Free energy of a mixed-spin Heisenberg cluster on an open chain of 6

Quantum spins a, c, e of size 1/2 and b, d, f of size 3/2 have H = ΣJ S·S′ = a·b + b·c + c·d + d·e + e·f. With ħ and Boltzmann's constant 1, bound F = −T ln Z at T = 1.

Bounds are rounded outwards (lower ones down, upper ones up), and the gaps between them come from the printed numbers.

There are 2³ × 4³ = 512 states. With X = S(S + 1) = 3/4 and 15/4, the means mₙ of Hⁿ over them are m₁ = 0, m₂ = ΣJ²XX′/3 = (5×(3/4)×(15/4))/3 = 75/16 and, with no triangles, m₃ = −ΣJ³XX′/6 = −(5×(3/4)×(15/4))/6 = −75/32. Exact integer traces give the next ones as 13485/256, −20175/256, 3389655/4096, −17881185/8192.

Adding angular momenta, a·b ≥ −5/4, c·(b + d) ≥ −2 and e·(d + f) ≥ −2, so H ≥ −21/4. Parallel spins give the ceiling 15/4.

Z/512 is the mean over the spectrum of φ(x) = exp(−x), whose derivatives alternate in sign. A Gauss, Radau or Lobatto rule replaces the spectrum by a few weighted nodes with the same first K moments. It fixes none, one or both of those two ends as nodes, and the others are the roots of an orthogonal polynomial. By Hermite's remainder it overestimates Z if it has a node at −21/4, and otherwise underestimates it.
K = 2: Radau gives (25/172) φ(−21/4) + (147/172) φ(25/28) ≈ 27.70 + 0.35, so F ≥ −9.573.
   Radau gives (3/4) φ(−5/4) + (1/4) φ(15/4) ≈ 2.6178 + 0.0059, so F ≤ −7.202.
K = 3: Lobatto gives (25/316) φ(−21/4) + (768/1027) φ(−5/16) + (9/52) φ(15/4) ≈ 15.08 + 1.02 + 0.004, so F ≥ −9.018.
   Gauss, from the roots of 16x² + 8x − 75, gives 0.4426 φ((−1 − 2√19)/4) + 0.5574 φ((−1 + 2√19)/4) ≈ 5.025 + 0.081, so F ≤ −7.868.
K = 4: Radau, from the roots of 240x² − 272x − 775, gives (175/3634) φ(−21/4) + 0.55196 φ(−1.318) + 0.39988 φ(2.451) ≈ 9.18 + 2.06 + 0.03, so F ≥ −8.661.
   Radau, from the roots of 80x² + 208x − 165, gives 0.26142 φ(−3.2371) + 0.6179 φ(0.6371) + (7/58) φ(15/4) ≈ 6.656 + 0.327 + 0.003, so F ≤ −8.182.
K = 5: Lobatto, from the roots of 3792x² + 2992x − 9967, gives 0.034024 φ(−21/4) + 0.38494 φ(−2.0631) + 0.4871 φ(1.274) + 0.09391 φ(15/4) ≈ 6.484 + 3.030 + 0.136 + 0.002, so F ≥ −8.506.
   Gauss, from the roots of 1680x³ + 2360x² − 17699x − 7125, gives 0.15473 φ(−3.8532) + 0.55865 φ(−0.38803) + 0.2866 φ(2.836) ≈ 7.295 + 0.823 + 0.017, so F ≤ −8.334.
K = 6: Radau, from the roots of x³ − 0.74093x² − 8.1033x + 2.6877, gives 0.02610 φ(−21/4) + 0.25980 φ(−2.6704) + 0.4974 φ(0.3262) + 0.2167 φ(3.085) ≈ 4.974 + 3.753 + 0.359 + 0.010, so F ≥ −8.447.
   Radau, from the roots of 2368x³ + 8720x² − 10924x − 21167, gives 0.099024 φ(−4.2725) + 0.4484 φ(−1.181) + 0.3762 φ(1.771) + 0.07638 φ(15/4) ≈ 7.100 + 1.461 + 0.064 + 0.002, so F ≤ −8.393.

Twenty traces took 0.09 s. Gaps are relative to −T ln 512 − F, which is 2.18 at the last row's midpoint, and K = 11 is skipped.
K | F ≥ | F ≤ | gap
6 | −8.447 | −8.393 | 2.5%
7 | −8.429 | −8.414 | 0.69%
8 | −8.4237 | −8.4201 | 0.17%
9 | −8.42214 | −8.42137 | 0.035%
10 | −8.42183 | −8.42166 | 0.0078%
12 | −8.4217391 | −8.4217342 | 0.00022%
13 | −8.42173691 | −8.42173615 | 3.5×10⁻⁵%
For the lower bound at K = 6, the bond-by-bond floor −25/4 gives −8.491, and the floor −5.17 from a certified diagonalization gives −8.443.

Lieb's coherent-state bounds put Z/512 between those of classical spins of lengths S and S + 1. On this tree they are products of sinh(u)/u over bonds, where u is |J|/T times the two lengths. The shorter spins have u = 3/4 (×5) and the longer ones 15/4 (×5), so −14.92 ≤ F ≤ −6.69.

The susceptibility has χT = tr M²e^(−H/T)/Z, with M = ΣSᶻ. The same rules bound that trace, on the spectrum weighted by M², and it is divided by the opposite bound on Z. The mean of M² over all states is ΣX/3 = 9/2, that of M²H is (2/9)ΣJXX′ = 25/8, and higher powers of H give 745/32, 3355/128, 133465/512, 351925/2048. With K = 12:
T | F ≥ | F ≤ | χT ≥ | χT ≤
4 | −25.555 | −25.554 | 3.803 | 3.804
2 | −13.670 | −13.669 | 3.318 | 3.319
1 | −8.422 | −8.421 | 2.929 | 2.930
1/2 | −6.439 | −6.437 | 3.06 | 3.08
1/4 | −5.73 | −5.69 | 3.23 | 3.95